The one-dimensional soft-Coulomb model of [Li–H–H–H]³⁺

Three electrons on a continuous line repel by w(r) = 1/√(r² + 1), in atomic units. Fixed nuclei of charges 3, 1, 1 and 1 at x = −5.25, −1.25, 2.75 and 5.25 attract each with v(x) = −3/√((x + 5.25)² + 1) − 1/√((x + 1.25)² + 1) − 1/√((x − 2.75)² + 1) − 1/√((x − 5.25)² + 1). E is the lowest doublet, and E′ the second doublet. Nuclear repulsion is not included.

Bounds, including those on v, orbital energies and Onsager's cost, are rounded outwards (lower ones down, upper ones up). Gaps and the percentage recovered come from the printed numbers.

Cutting the line at ±13 with Neumann conditions can only lower E, and v ≥ −0.587 outside. With one, two or three electrons out there, their repulsion dropped and the rest bounded as below, the energy is at least −4.854 − 0.587 = −5.441, −2.811 − 2 × 0.587 = −3.985 or −3 × 0.587 = −1.761. So a lower bound for |x| < 13 holds on the whole line, up to −5.441.

At the nuclei, v(−5.25) = −3 − 1/√17 − 1/√65 − 1/√111.25 = −3.461, v(−1.25) = −3/√17 − 1 − 1/√17 − 1/√43.25 = −2.122, v(2.75) = −3/√65 − 1/√17 − 1 − 1/√7.25 = −1.986 and v(5.25) = −3/√111.25 − 1/√43.25 − 1/√7.25 − 1 = −1.808. Inside the cuts, orbitals 1 to 6 have energies of at least −2.811, −1.960, −1.765, −1.694, −1.433, −1.283. Dropping w gives E ≥ −2 × 2.811 − 1.960 = −7.582.

Onsager: w is positive definite, so the three electrons with countercharges 1.6, 0.4, 0.4 and 0.3 at −5.25, −1.25, 2.75 and 5.25 have energy ≥ 0, self-terms included. In place of their repulsion, v becomes −1.4/√((x + 5.25)² + 1) − 0.6/√((x + 1.25)² + 1) − 0.6/√((x − 2.75)² + 1) − 0.7/√((x − 5.25)² + 1), at a cost of ½(3 + 1.6² + 0.4² + 0.4² + 0.3²)w(0) + 0.12w(2.5) + 0.8w(4) + 0.12w(6.5) + 0.64w(8) + 0.48w(10.5) ≤ 3.367. The new levels inside the cuts give E ≥ −2 × 1.294 − 1.037 − 3.367 = −6.992, recovering 48% of w's effect (about 1.23).

A preliminary trial state gives E ≤ −6.34. Bazley's inequality w ≥ P[P(w + c)⁻¹P]⁻¹P − c holds for any projection P and shift c > 0. If P keeps the orbital products with energy under the cutoff −6.34 + 3c, all others stay at or above −6.34, and a finite matrix gives the bound. Projected singly, the pairs in the orbitals (1,1,2), even or odd under exchange, would trade means for harmonic means:
pair | number | ⟨w⟩ | 1/⟨1/(w + 0.02)⟩ − 0.02
(1,1) even | 1 | 0.788 | 0.734
(1,2) odd | 1.5 | 0.481 − 0.056 ≈ 0.425 | 0.362
(1,2) even | 0.5 | 0.481 + 0.056 ≈ 0.537 | 0.415
First order is about −7.582 + 0.788 + 1.5 × 0.425 + 0.5 × 0.537 ≈ −5.888. The cutoff −6.28 keeps 14 doublets and gives −6.386. The best trial state's main configurations in the first eight orbitals have these uncertified weights.
orbitals | energy | in that matrix's lowest state | in the best trial state
(1,1,3) | −2 × 2.811 − 1.765 = −7.387 | 0.6723 | 0.6623
(1,1,4) | −2 × 2.811 − 1.694 = −7.316 | 0.2867 | 0.2842
(1,1,2) | −2 × 2.811 − 1.960 = −7.582 | 0.0315 | 0.0305
(1,1,5) | −2 × 2.811 − 1.433 = −7.055 | 0.0072 | 0.0072
(1,3,6) | −2.811 − 1.765 − 1.283 = −5.859 | left out | 0.0022
(1,3,4) | −2.811 − 1.765 − 1.694 = −6.270 | left out | 0.0017
(1,2,4) | −2.811 − 1.960 − 1.694 = −6.465 | 0.0011 | 0.0015
all others | – | 0.0012 | 0.0104

Rayleigh–Ritz with walls at ±13 gives upper bounds, and gaps are relative to w's effect, 1.23.
c | cutoff | Neumann states | lower | upper | gap | time
0.02 | −6.28 | 14 | −6.386 | −6.334 | 4.2% | 30 ms
0.2 | −5.74 | 36 | −6.370 | −6.342 | 2.3% | 30 ms
0.5 | −4.84 | 119 | −6.3578 | −6.3510 | 0.55% | 50 ms
1 | −3.34 | 518 | −6.3543 | −6.3527 | 0.13% | 0.14 s
1.5 | −1.84 | 1365 | −6.35355 | −6.35301 | 0.044% | 0.98 s
With fewer states, Neumann cuts at ±7 give −6.442 inside but only −6.775 outside, and walls there give −6.266. Neumann cuts at ±9 give −6.355 inside and −5.910 outside, and walls there give −6.352. Altogether −6.35355 ≤ E ≤ −6.35301.

The same method encloses the other state.
state | bound without w (inside the cuts) | main orbitals and weight | lower | upper | minus E
second doublet | −7.387 | (1,1,2), 43% | −6.16585 | −6.16532 | [0.18716, 0.18823]

Moving the four nuclei gives:
spacings | nuclear repulsion | that plus E | E′ − E
3, 3, 1.5 | 2.9262 | [−4.0586, −4.0571] | [0.3055, 0.3085]
3.5, 3.5, 2 | 2.4805 | [−4.1508, −4.1492] | [0.2368, 0.2399]
4, 4, 2.5 | 2.150122 | [−4.20343, −4.20288] | [0.18716, 0.18823]
4.5, 4.5, 3 | 1.8965 | [−4.2367, −4.2350] | [0.1464, 0.1498]
5.5, 5.5, 4 | 1.5339 | [−4.2759, −4.2719] | [0.0862, 0.0939]
The total falls at each step outwards.